The order of the low levels of Li₂⁴⁺ beside two charges −1 (line, R = 0.8 bohr)

Two electrons move in the continuum around fixed point charges: Li(1), Li(2), X(1) and X(2) lie on a line in that order, with spacing R, where R = 0.8. In atomic units Ĥ = h₁ + h₂ + 1/r₁₂, with h = −∇²/2 − 3/r_Li(1) − 3/r_Li(2) + 1/r_X(1) + 1/r_X(2). Energies omit the Coulomb energy among the centres, −3/0.8 + 1/0.8 + 9/0.8 − 2·3/1.6 − 3/2.4 = 3.75. The point group is C∞v, of whose rotations about the z axis only multiples of 45° are used to sort the states. Levels are numbered 1¹Σ⁺, 2¹Σ⁺, … in each sector. How much of their order can be proved?

Bounds are rounded outwards (lower ones down, upper ones up). Gaps come from the printed numbers.

The states of h below −0.89 are counted by the eigenvalues above 1 of its Birman–Schwinger kernel. Expanding that in 2024 Sturmians, with a bound on the rest, shows that eigenvalue number 14 is at most 0.969, so there are only 13: 5×σ + 3×π + δ. Gaussian orbitals |i⟩ approximate those, and 4×σ + 3×π + δ more allow for correlation. Bounds on their residuals prove h ≥ Σ eᵢ|i⟩⟨i| − 0.89(1 − P), where P projects on all 25. These are the main ones used below, with their radius about the centre of |charge|, their mean inverse distance from each kind of centre (which shows where they sit) and their e:

orbital | √⟨r²⟩ | ⟨1/r_Li(1)⟩ | ⟨1/r_Li(2)⟩ | ⟨1/r_X(1)⟩ | ⟨1/r_X(2)⟩ | e
1σ | 0.752 | 2.57 | 2.05 | 0.81 | 0.48 | −7.781
2σ | 0.846 | 1.99 | 2.40 | 0.97 | 0.53 | −4.687
1π | 1.32 | 1.08 | 0.98 | 0.64 | 0.44 | −2.576
3σ | 1.91 | 0.96 | 0.67 | 0.49 | 0.37 | −2.101

Without repulsion a configuration has its bare energy, the sum of its e. A state with an electron outside P is only known to lie above −7.781 − 0.89 = −8.671, a ceiling on every bound from these orbitals. Bazley's projection restores part of the repulsion: by Cauchy–Schwarz, 1/r₁₂ is at least the operator that is (Q r₁₂ Q)⁻¹ on a set Q of configurations and 0 elsewhere, so that replacement lowers every level. Here Q holds all 625 products, and the true Ĥ in the same space gives upper bounds (93 s). Each gap is relative to the level's distance below the one-electron ion at −7.780.

level | leading configuration (uncertified) | its bare energy | lower | upper | gap
1¹Σ⁺ | (1σ)² 98% | −7.781 − 7.781 = −15.562 | −13.931 | −13.839 | 1.5%
1³Σ⁺ | 1σ 2σ over 99% | −7.781 − 4.687 = −12.468 | −11.395 | −11.371 | 0.67%
2¹Σ⁺ | 1σ 2σ 97% | −7.781 − 4.687 = −12.468 | −10.753 | −10.586 | 6.0%
1³Π | 1σ 1π 97% | −7.781 − 2.576 = −10.357 | −9.485 | −9.471 | 0.83%
1¹Π | 1σ 1π 94% | −7.781 − 2.576 = −10.357 | −9.368 | −9.333 | 2.3%
2³Σ⁺ | 1σ 3σ 97% | −7.781 − 2.101 = −9.882 | −9.225 | −9.209 | 1.1%
3¹Σ⁺ | 1σ 3σ 92% | −7.781 − 2.101 = −9.882 | −9.144 | −9.098 | 3.5%

The same calculation puts every other level at −8.671 or above, so exactly 3·1 + 1·2 + 2·3 + 1·6 = 17 states lie lower, counting each level's spin and spatial degeneracy. The proved order is 1¹Σ⁺ < 1³Σ⁺ < 2¹Σ⁺ < 1³Π < 1¹Π < 2³Σ⁺ < 3¹Σ⁺.

Separate Temple–Lehmann bounds with correlated Gaussians narrow 1¹Σ⁺ to [−13.8456450, −13.8456149], 1³Σ⁺ to [−11.375091, −11.374923], 2¹Σ⁺ to [−10.61388, −10.61301] and 1³Π to [−9.474782, −9.474220].

Where one configuration makes up at least half of both a triplet and a singlet of the same symmetry, the best of these enclosures test Hund's rule. The means are those of the pure configuration in each spin:

configuration | levels | ⟨r₁₂⟩ | ⟨1/r₁₂⟩ | singlet − triplet | lower level
1σ 2σ | 1³Σ⁺, 2¹Σ⁺ | 1.03, 0.681 | 1.11, 2.01 | [0.761043, 0.762081] | triplet
1σ 1π | 1³Π, 1¹Π | 1.27, 1.15 | 0.927, 1.13 | [0.106220, 0.141782] | triplet
1σ 3σ | 2³Σ⁺, 3¹Σ⁺ | 1.67, 1.65 | 0.701, 0.840 | [0.065, 0.127] | triplet